Bounds from closed walks for the Hubbard model on the square bilayer at n = 1

Spin-½ electrons move on an infinite two-dimensional lattice with sites A and B in each cell. Each cell's bonds, with the far end's cell offset in brackets, are of two types:
  α: A–A(1,0), B–B(1,0), A–A(0,1), B–B(0,1), with t = 1
  β (between the layers): A–B, with t = 2
Each site has five bonds.

  H = −Σ_bonds t T_ij + Σ_sites U d_i,

with T_ij = Σ_σ (c†_iσ c_jσ + h.c.), n_i = n_i↑ + n_i↓ and d_i = n_i↑ n_i↓. Here U = 10. There is n = 1 electron per site, and e is the ground-state energy per site. What do closed walks prove about e and ⟨d⟩?

Bounds are rounded outwards (lower ones down, upper ones up). Gaps come from the printed bounds, as does the percentage after “at least”, which is rounded down.

The Langer–Mattis bound. The lattice is bipartite, so averaging over particle–hole conjugation makes every ⟨n_iσ⟩ = ½. Then b_iσ = (2n_i,−σ − 1)c_iσ has {b, b†} = 1 and ⟨{c, b†}⟩ = 0, so c and b obey Pauli's principle as two orbitals would. Since d = (c†b + b†c)/4 + n_σ/2, H is quadratic in them apart from U/4 per site, and a level ε of the hopping matrix gives the block [[ε, 1.25], [1.25, 0]] for each spin. Filling the negative levels gives
  e ≥ 2.5 − avg √(ε² + 6.25),
where avg is the mean over that matrix's spectrum. The Fermi sea in a staggered magnetic field ±Δ has ⟨d_i⟩ = ¼ − m_i², m_i being its staggered shift of ⟨n_i↑⟩. With |U|m² ≥ 2Δm − Δ²/|U|,
  e ≤ 2.5 + Δ²/10 − avg √(ε² + Δ²).

At wave vector k the levels solve ε² + (4 cos k₁ + 4 cos k₂)ε + 2 cos 2k₁ + 4 cos(k₁ + k₂) + 4 cos(k₁ − k₂) + 2 cos 2k₂ = 0. Let w count the walks of j steps to each site, weighted by the product of their t. Then Σw², averaged over the start, is M_2j = avg ε^2j.
  From A (and likewise B), by j:
    1: 2 on B; 1 on A(−1,0), A(0,−1), A(0,1), A(1,0). Σw² = 8.
    2: 8 on A; 4 on B(−1,0), B(0,−1), B(0,1), B(1,0); 2 on A(−1,−1), A(−1,1), A(1,−1), A(1,1); 1 on A(−2,0), A(0,−2), A(0,2), A(2,0). Σw² = 148.
    3: 32 on B; 21 on 4 sites; 12 on 4 sites; 6 on 4 sites; 3 on 8 sites; 1 on 4 sites. Σw² = 3584.
    4: 148 on A; 104 on 4 sites; 72 on 4 sites; 40 on 4 sites; 24 on 8 sites; 8 on 4 sites; 6 on 4 sites; 4 on 8 sites; 1 on 4 sites. Σw² = 97444.
    5: 712 on B; 540 on 4 sites; 400 on 4 sites; 240 on 4 sites; 170 on 8 sites; 65 on 4 sites; 60 on 4 sites; 40 on 8 sites; 10 on 12 sites; 5 on 8 sites; 1 on 4 sites. Σw² = 2820448.
    6: 3584 on A; 2832 on 4 sites; 2220 on 4 sites; 1425 on 4 sites; 1080 on 8 sites; 480 on 4 sites; 460 on 4 sites; 330 on 8 sites; 120 on 8 sites; 96 on 4 sites; 60 on 8 sites; 20 on 4 sites; 15 on 8 sites; 12 on 4 sites; 6 on 8 sites; 1 on 4 sites. Σw² = 84917584.
So M_2 = 8, M_4 = 148, M_6 = 3584, M_8 = 97444, M_10 = 2820448 and M_12 = 84917584.

In x = ε², the square root has negative even derivatives and positive odd ones. So Gauss's quadrature overestimates its mean, and Radau's, with an extra node at x = 0, underestimates it.
  One Gauss node, at M_2: e ≥ 2.5 − √(8 + 6.25) ≥ −1.2750.
  One Radau node, at M_4/M_2 = 18.5 with weight M_2²/M_4 = 16/37, and Δ = 4.4: 2.5 + 1.936 − (21/37) × 4.4 − (16/37)√(18.5 + 19.36) gives e ≤ −0.7220.
More nodes are zeros of the orthogonal polynomials P_(j+1) = εP_j − a_j P_(j−1), with a_j = 8, 10.5, 141/14, 2710/329, ≈9.8441, ≈8.7622. Numbers marked ≈ are rounded from exact fractions, which the later steps use. An equation with ≈ has rounded coefficients, and the nodes solve the exact one. Each sum is of weight × square root, and its bound is certified from unrounded values.
  Gauss, to M_6: 7x² − 200x + 564 = 0 at 3.17220 and 25.39923; 0.78280 × 3.06956 + 0.21720 × 5.62576 ≈ 3.62477, so e ≥ −1.1248.
  Radau, to M_8, Δ = 4.3: 47x² − 1730x + 10949 = 0 at 8.12033 and 28.68818; 0.37127 × 4.30000 + 0.48800 × 5.15852 + 0.14073 × 6.86864 ≈ 5.08044, so e ≤ −0.7314.
  Gauss, to M_10: x³ − 46.653x² + 514.22x − 793.15 ≈ 0 at 1.83634, 14.02925 and 30.78697; 0.62718 × 2.84365 + 0.27628 × 4.50325 + 0.09654 × 6.08580 ≈ 3.61516, so e ≥ −1.1152.
  Radau, to M_12, Δ = 4.3: x³ − 55.415x² + 836.74x − 2834.4 ≈ 0 at 4.75790, 18.56016 and 32.09675; 0.26737 × 4.30000 + 0.47487 × 4.82161 + 0.18709 × 6.08688 + 0.07067 × 7.11244 ≈ 5.08076, so e ≤ −0.7317.
Walks of 16 steps give −1.1141 ≤ e ≤ −0.7317, and of 24 or 32 steps give −1.1140 ≤ e ≤ −0.7317, in <0.1 s. By Radau's rule the lower formula is at most −1.1139.

Anderson's bound instead spreads one cell of H − μN over equivalent terms of an operator h on the sites A01 A10 A11 B11 A12 A21, numbered from 1, and takes its lowest level over all particle numbers. Sites are named by position, so B10 is site B of cell (1,0). The best weights, at μ = 5, round to
  h = −4(T_13 + T_23 + T_35 + T_36)/4 − 2 T_34 + 17.5 d_3 + 2.5 d_4 − 8.75 n_3 − 1.25 n_4.
With 0, 1, 2, … electrons the lowest levels are about 0.00, −9.64, −12.24, −12.482, −12.482, −12.482, −12.482, −12.482, −12.482, −12.482, −12.24, −9.64, 0.00. The proved minimum gives e ≥ [−12.4823 + 5 × 2]/2 ≥ −1.2412.
Below, U varies, and the best bounds' gap is relative to |upper bound|.
U | Langer–Mattis | cluster | upper bound | gap
2.5 | −1.8647 | −2.2717 | −1.7240 | 8.2%
5 | −1.5341 | −1.8408 | −1.2296 | 25%
10 | −1.1140 | −1.2412 | −0.7317 | 52%
20 | −0.6961 | −0.6688 | −0.3900 | 71%
40 | −0.3835 | −0.3128 | −0.1987 | 57%
The cluster is better at U = 20 and 40. At large U the two formulas tend to −16/|U| and −8/|U|.

At U = 10, a matrix-product state of bond dimension 120 on independent strips improves the upper bound to −0.8031, so at least 18% of the gap between the two 32-step bounds lies on the upper side. Thus −1.1140 ≤ e ≤ −0.8031. The lower bound comes from walks of 32 steps, by a separate certificate that is not shown. Since e is concave in U with slope ⟨d⟩, the chord to U = 40 gives ⟨d⟩ ≥ (−0.3128 + 0.8031)/30 ≥ 0.016, and that to U = 2.5 gives ⟨d⟩ ≤ (−0.8031 + 1.8647)/7.5 ≤ 0.142. Uncertified, the lower formula's slope is 0.063, and the best trial state has 0.057.